A moment hierarchy for spins 3/2 on a trivalent cage of 4 triangles, 3 pentagons and 3 heptagons

All 16 sites have spin s = 3/2. H = Σ J Sᵢ·Sⱼ over 24 bonds:
J = 1 on the path 1–2–…–16, 1–3, 1–6, 2–11, 4–14, 5–16, 7–9, 8–16, 10–12, 13–15
It has 4.3×10⁹ states and 6 site symmetries. Enclose its ground-state energy E₀.

Bounds are rounded outwards (lower ones down, upper ones up). Gaps and percentages come from the printed bounds.

Luttinger–Tisza. As a matrix, J + diag(μ) ⪰ 0 for μ = 1.78 on {1,3,7,8,14,15}, 2.12 on {2,9,13}, 2.59 on {4,6,16}, 2.14 on {5} and 1.9 on {10,11,12}. Then H + ½Σ μSᵢ² is a sum of squares, and E₀ ≥ −½Σ μ s(s+1) = −½(6×1.78×3.75 + 3×2.12×3.75 + 3×2.59×3.75 + 2.14×3.75 + 3×1.9×3.75) ≥ −61.219. With s² instead, unentangled states have ⟨H⟩ ≥ −36.732.

Or split H into solvable pieces and their symmetry images, and add up the minima. S(A) sums the spins on the sites A:
  S₄·S(3,5,14) ≥ −(3/2)×(9/2 + 1) = −8.25; likewise S₆·S(1,5,7) and S₁₆·S(5,8,15)
  0.5 S(1,2,3)² ≥ 0.5×(1/2)×(3/2) = 0.375; likewise S(7,8,9)² and S(13,14,15)²
  0.5 S(10,11,12)² ≥ 0.5×(1/2)×(3/2) = 0.375
  S₂·S₁₁ ≥ −(3/2)×(3/2 + 1) = −3.75; likewise S₉·S₁₀ and S₁₂·S₁₃
Subtract the squares' s(s+1) terms, 6×3.75 = 22.5. So E₀ ≥ −3×8.25 + 3×0.375 + 0.375 − 3×3.75 − 22.5 = −57. Luttinger–Tisza's optimum would make S₄·S(3,5,14) ≈ −9.7, below its minimum.

From above, couple spins of sizes a and b to c (a ⊗ b → c), step by step. In a coupled state Sᵢ acts as gᵢS(A) (projection theorem), with g = 1 at first. Joining A to B adds the energy K times the product S(A)·S(B), where K = Σ J gᵢgⱼ over the bonds between them:
  Align S(1,5,7) to 9/2: g = 1/3.
  Align S(2,10) to 3: g = 1/2.
  Align S(3,9,16) to 9/2: g = 1/3.
  Align S(4,15) to 3: g = 1/2.
  S₁₂ with S₁₃, 3/2 ⊗ 3/2 → 0: product (0 − 3.75 − 3.75)/2 = −3.75, K = 1, energy −3.75.
  S(2,10) with S₁₁, 3 ⊗ 3/2 → 3/2: product (3.75 − 12 − 3.75)/2 = −6, K = 2×1×(1/2) = 1, energy −6; g scales by (12 − 6)/3.75 = 8/5 and −3/5.
  S(4,15) with S₁₄, 3 ⊗ 3/2 → 3/2: product (3.75 − 12 − 3.75)/2 = −6, K = 2×1×(1/2) = 1, energy −6; g scales by (12 − 6)/3.75 = 8/5 and −3/5.
  S(2,10,11) with S(4,14,15), 3/2 ⊗ 3/2 → 3: product (12 − 3.75 − 3.75)/2 = 2.25, K = 0, energy 0; g scales by 1/2 and 1/2.
  S(1,5,7) with S₆, 9/2 ⊗ 3/2 → 3: product (12 − 24.75 − 3.75)/2 = −8.25, K = 3×1×(1/3) = 1, energy −8.25; g scales by (24.75 − 8.25)/12 = 11/8 and −3/8.
  S(2,4,10,11,14,15) with S₈, 3 ⊗ 3/2 → 9/2: product (24.75 − 12 − 3.75)/2 = 4.5, K = 0, energy 0; g scales by (12 + 4.5)/24.75 = 2/3 and 1/3.
  S(2,4,8,10,11,14,15) with S(3,9,16), 9/2 ⊗ 9/2 → 2: product (6 − 24.75 − 24.75)/2 = −21.75, K = 4×1×(4/15)×(1/3) + 2×1×(1/3)×(1/3) = 26/45, energy −377/30; g scales by 1/2 and 1/2.
  S(1,5,6,7) with S(2,3,4,8,9,10,11,14,15,16), 3 ⊗ 2 → 1: product (2 − 12 − 6)/2 = −8, K = 2×1×(2/15)×(11/24) + 4×1×(1/6)×(11/24) = 77/180, energy −154/45.
So E₀ ≤ −3.75 − 2×6 − 8.25 − 377/30 − 154/45 = −3599/90, with S = 1 carried by S(1…11,14,15,16).

Matrix-product states of spin 0 keeping 10, 30, 100 and 300 multiplets (21 s) certify E₀ ≤ −44.702, −45.624, −46.083 and −46.153. From below, minimize ⟨H⟩ over moments that obey ⟨O†O⟩ ≥ 0 for O in a growing span of operators, and two commutator conditions that any ground state meets. Quadratics are Sᵢ·Sⱼ, Sᵢ×Sⱼ and the symmetric traceless tensors SᵢᵃSⱼᵇ (also with i = j). Gaps are relative to the best trial energy, −46.153:
  the identity and the 16 spins, which is Luttinger–Tisza with the best μ (26 moments, <0.1 s): E₀ ≥ −61.060, gap 32%
  + quadratics on the 24 bonds (249 moments, <0.1 s): E₀ ≥ −49.043, gap 6.3%
  + quadratics on 60 pairs within distance 2 (836 moments, 0.6 s): E₀ ≥ −48.578, gap 5.3%
  + quadratics on all 120 pairs (1302 moments, 4 s): E₀ ≥ −48.136, gap 4.3%
  + ⟨[H, Sᵢ·Sⱼ×Sₖ]⟩ = 0 (1302 moments, 3 s): E₀ ≥ −48.072, gap 4.2%
  + ⟨[O†, [H, O]]⟩ ≥ 0 (1302 moments, 8 s): E₀ ≥ −47.799, gap 3.6%
  + Sᵢ(Sⱼ·Sₖ) and Sᵢ·Sⱼ×Sₖ on connected sites (3715 moments, 36 s): E₀ ≥ −47.051, gap 1.9%
So −2.9407 ≤ E₀/16 ≤ −2.8845. Entanglement gains at least −36.732 + 46.153 = 9.421, and the enclosure's width, 0.898, is 9.5% of that.

The quadratics gain 12.924 in reaching −48.136. That bound falls to −49.197 (8% of the gain lost) without Sᵢ·Sⱼ, falls to −56.647 (66% of the gain lost) without Sᵢ×Sⱼ and falls to −48.193 (under 1% of the gain lost) without the tensors.

Uncertified mean ⟨Sᵢ·Sⱼ⟩ in the last relaxation (trial state in brackets), for 42 of the 120 pairs:
  distance 1: −1.57 (−1.56) on 6 pairs like 1–2, −1.30 (−1.30) on 3 pairs like 1–3, −2.51 (−2.43) on 6 pairs like 1–6, −2.73 (−2.62) on 3 pairs like 2–11, −2.03 (−2.02) on 3 pairs like 4–5, −1.46 (−1.46) on 3 pairs like 10–11
  distance 2: 0.27 (0.26) on 6 pairs like 1–4
  distance 3: −0.61 (−0.56) on 6 pairs like 1–8
  distance 4: 1.02 (0.91) on 6 pairs like 1–13
The pieces' gap of 24% arises as the trial state's unrounded correlations give S₄·S(3,5,14) ≈ −6.9 against −8.25, 0.5 S(1,2,3)² ≈ 1.20 against 0.375, 0.5 S(10,11,12)² ≈ 1.24 against 0.375 and S₂·S₁₁ ≈ −2.6 against −3.75.

With ⟨H⟩ at most the trial energy, quadratics and commutators certify that in any ground state ⟨Sᵢ·Sⱼ⟩, averaged over the 3 pairs like 1–3, is in [−2.61, 0.79], which leaves its sign open. Likewise S(S+1) ≤ 13, so the total spin is at most 3.